Projected repulsion in Co²⁰⁺

In atomic units and in the continuum, seven electrons around a fixed charge 27 have H = Σ (pᵢ²/2 − 27/rᵢ) + Σ 1/rᵢⱼ, with 21 pairs. Bound the lowest energy E with 4 spins up and 3 down.

Final and intermediate bounds are rounded outwards (lower ones down, upper ones up). Gaps come from the printed bounds.

1. Bare shells. Without repulsion, E ≥ −(729/2)·(2 + 5/4) = −9477/8 ≥ −1184.7, and the next bare level is 405/8 higher.

2. One projection. By convexity and Σ rᵢⱼ² ≤ 7Σ rᵢ², the repulsion V is at least 21^(3/2)/√(7Σ rᵢ²). For nuclear charge Z, Z²⟨r²⟩ is 3, 42 and 30 in 1s, 2s and 2p, so the bare ground states have Z²⟨Σ rᵢ²⟩ ≤ 2·3 + 2·42 + 3·30 = 180. By Cauchy–Schwarz, V is at least their projector times a credit of 1/max⟨1/V⟩ (Bazley), which lifts them and leaves the next level in place. The credit is at least 27·21^(3/2)/√(7·180) ≥ 73.19, so E ≥ −9477/8 + min(73.19, 405/8) = −1134.

3. Projections pair by pair. By Cauchy–Schwarz, 1/r₁₂ is at least the inverse of r₁₂'s matrix on the pair states with n ≤ 2, and zero on the rest. In each block of spin, angular momentum and parity, the elements of Zr₁₂ between the configurations named are at most, in magnitude,
¹S (1s², 1s2s, 2s², 2p²): [2.19, 0.64, 0.05, 0.24; 0.64, 6.18, 0.28, 0.84; 0.05, 0.28, 8.47, 1.89; 0.24, 0.84, 1.89, 6.84]
¹Pᵒ (1s2p, 2s2p): [5.11, 0.12; 0.12, 6.73]
¹Dᵉ (2p²): [7.07]
³S (1s2s): [6.27]
³Pᵉ (2p²): [7.22]
³Pᵒ (1s2p, 2s2p): [5.39, 0.57; 0.57, 8.91]
Each matrix is below the diagonal of its row sums, whose largest values are 3.12 for 1s², 7.94 for 1s2s, 5.96 for 1s2p, 10.69 for 2s², 9.48 for 2s2p and 9.81 for 2p². Inverting, each such pair repels by at least Z over that number.

4. Occupation numbers. The pairs repel by at least 8.653 (1s²), 3.400 (1s2s), 4.530 (1s2p), 2.525 (2s²), 2.848 (2s2p) and 2.752 (2p²). Any electron outside n ≤ 2 has at least −81/2 and is given no repulsion. So H is at least a function of the 1s, 2s and 2p occupations, and E is at least its minimum over those that the spins allow. The four lowest of the 53 choices are
1s² 2s² 2p³: −2·(729/2) − 5·(729/8) + 8.653 + 4·3.400 + 6·4.530 + 2.525 + 6·2.848 + 3·2.752 ≥ −1107.4
1s² 2s¹ 2p⁴: −2·(729/2) − 5·(729/8) + 8.653 + 2·3.400 + 8·4.530 + 4·2.848 + 6·2.752 ≥ −1105.1
1s² 2p⁵: −2·(729/2) − 5·(729/8) + 8.653 + 10·4.530 + 10·2.752 ≥ −1103.2
1s² 2s² 2p² with 1 at n ≥ 3: −2·(729/2) − 4·(729/8) − 81/2 + 8.653 + 4·3.400 + 4·4.530 + 2.525 + 4·2.848 + 2.752 ≥ −1077.0
So E ≥ −1107.4.

5. A determinant's repulsion. Fill 1s 2s 2p₁ 2p₀ with spin up and 1s 2s 2p₁ with spin down, all hydrogenic with charge ζ. In Slater integrals, ⟨V⟩ is
F⁰(1s,1s) + 6F⁰(1s,2p) + 4F⁰(1s,2s) + 3F⁰(2p,2p) + 6F⁰(2p,2s) + F⁰(2s,2s) − 0.24F²(2p,2p) − 2G⁰(1s,2s) − G¹(1s,2p) − G¹(2p,2s),
or ζ times 5/8 + 6·(59/243) + 4·(17/81) + 3·(93/512) + 6·(83/512) + 77/512 − 0.24·(45/512) − 2·(16/729) − 112/2187 − 45/512 ≤ 4.38518.

6. The upper bound. ⟨H⟩ ≤ (13/8)ζ² − 83.36482ζ, and ζ ≈ 25.65 gives E ≤ −83.36482²/(13/2) ≤ −1069.1.

Result: −1107.4 ≤ E ≤ −1069.1. Relative to the trial energy's rise above step 1, 115.6, the gaps are 56.1% (one projection) and 33.1% (pair projections).

Second case. Projected repulsion in Zr³³⁺. Seven electrons around a fixed charge 40 have H = Σ (pᵢ²/2 − 40/rᵢ) + Σ 1/rᵢⱼ, with 21 pairs.

1. Bare shells. Without repulsion, E ≥ −800·(2 + 5/4) = −2600, and the next bare level is 1000/9 higher.

2. One projection. The credit is at least 40·21^(3/2)/√(7·180) ≥ 108.4, so E ≥ −2600 + min(108.4, 1000/9) = −2491.6.

3. Projections pair by pair. As in the last case.

4. Occupation numbers. The pairs repel by at least 12.82 (1s²), 5.037 (1s2s), 6.711 (1s2p), 3.741 (2s²), 4.219 (2s2p) and 4.077 (2p²). Any electron outside n ≤ 2 has at least −800/9 and is given no repulsion. The four lowest of the 53 choices are
1s² 2s² 2p³: −2·800 − 5·200 + 12.82 + 4·5.037 + 6·6.711 + 3.741 + 6·4.219 + 3·4.077 ≥ −2485.5
1s² 2s¹ 2p⁴: −2·800 − 5·200 + 12.82 + 2·5.037 + 8·6.711 + 4·4.219 + 6·4.077 ≥ −2482.1
1s² 2p⁵: −2·800 − 5·200 + 12.82 + 10·6.711 + 10·4.077 = −2479.3
1s² 2s² 2p² with 1 at n ≥ 3: −2·800 − 4·200 − 800/9 + 12.82 + 4·5.037 + 4·6.711 + 3.741 + 4·4.219 + 4.077 ≥ −2404.4
So E ≥ −2485.5.

5. A determinant's repulsion. As in the last case.

6. The upper bound. ⟨H⟩ ≤ (13/8)ζ² − 125.61482ζ, and ζ ≈ 38.65 gives E ≤ −125.61482²/(13/2) ≤ −2427.5.

Result: −2485.5 ≤ E ≤ −2427.5. Relative to the trial energy's rise above step 1, 172.5, the gaps are 37.2% (one projection) and 33.6% (pair projections).

Third case. Projected repulsion in Rh³⁸⁺. Seven electrons around a fixed charge 45 have H = Σ (pᵢ²/2 − 45/rᵢ) + Σ 1/rᵢⱼ, with 21 pairs.

1. Bare shells. Without repulsion, E ≥ −(2025/2)·(2 + 5/4) = −26325/8 ≥ −3290.7, and the next bare level is 1125/8 higher.

2. One projection. The credit is at least 45·21^(3/2)/√(7·180) ≥ 121.9, so E ≥ −26325/8 + min(121.9, 1125/8) ≥ −3168.8.

3. Projections pair by pair. As in the last case.

4. Occupation numbers. The pairs repel by at least 14.42 (1s²), 5.667 (1s2s), 7.550 (1s2p), 4.209 (2s²), 4.746 (2s2p) and 4.587 (2p²). Any electron outside n ≤ 2 has at least −225/2 and is given no repulsion. The four lowest of the 53 choices are
1s² 2s² 2p³: −2·(2025/2) − 5·(2025/8) + 14.42 + 4·5.667 + 6·7.550 + 4.209 + 6·4.746 + 3·4.587 ≥ −3161.8
1s² 2s¹ 2p⁴: −2·(2025/2) − 5·(2025/8) + 14.42 + 2·5.667 + 8·7.550 + 4·4.746 + 6·4.587 ≥ −3158.0
1s² 2p⁵: −2·(2025/2) − 5·(2025/8) + 14.42 + 10·7.550 + 10·4.587 ≥ −3154.9
1s² 2s² 2p² with 1 at n ≥ 3: −2·(2025/2) − 4·(2025/8) − 225/2 + 14.42 + 4·5.667 + 4·7.550 + 4.209 + 4·4.746 + 4.587 ≥ −3055.0
So E ≥ −3161.8.

5. A determinant's repulsion. As in the last case.

6. The upper bound. ⟨H⟩ ≤ (13/8)ζ² − 141.86482ζ, and ζ ≈ 43.65 gives E ≤ −141.86482²/(13/2) ≤ −3096.2.

Result: −3161.8 ≤ E ≤ −3096.2. Relative to the trial energy's rise above step 1, 194.5, the gaps are 37.3% (one projection) and 33.7% (pair projections).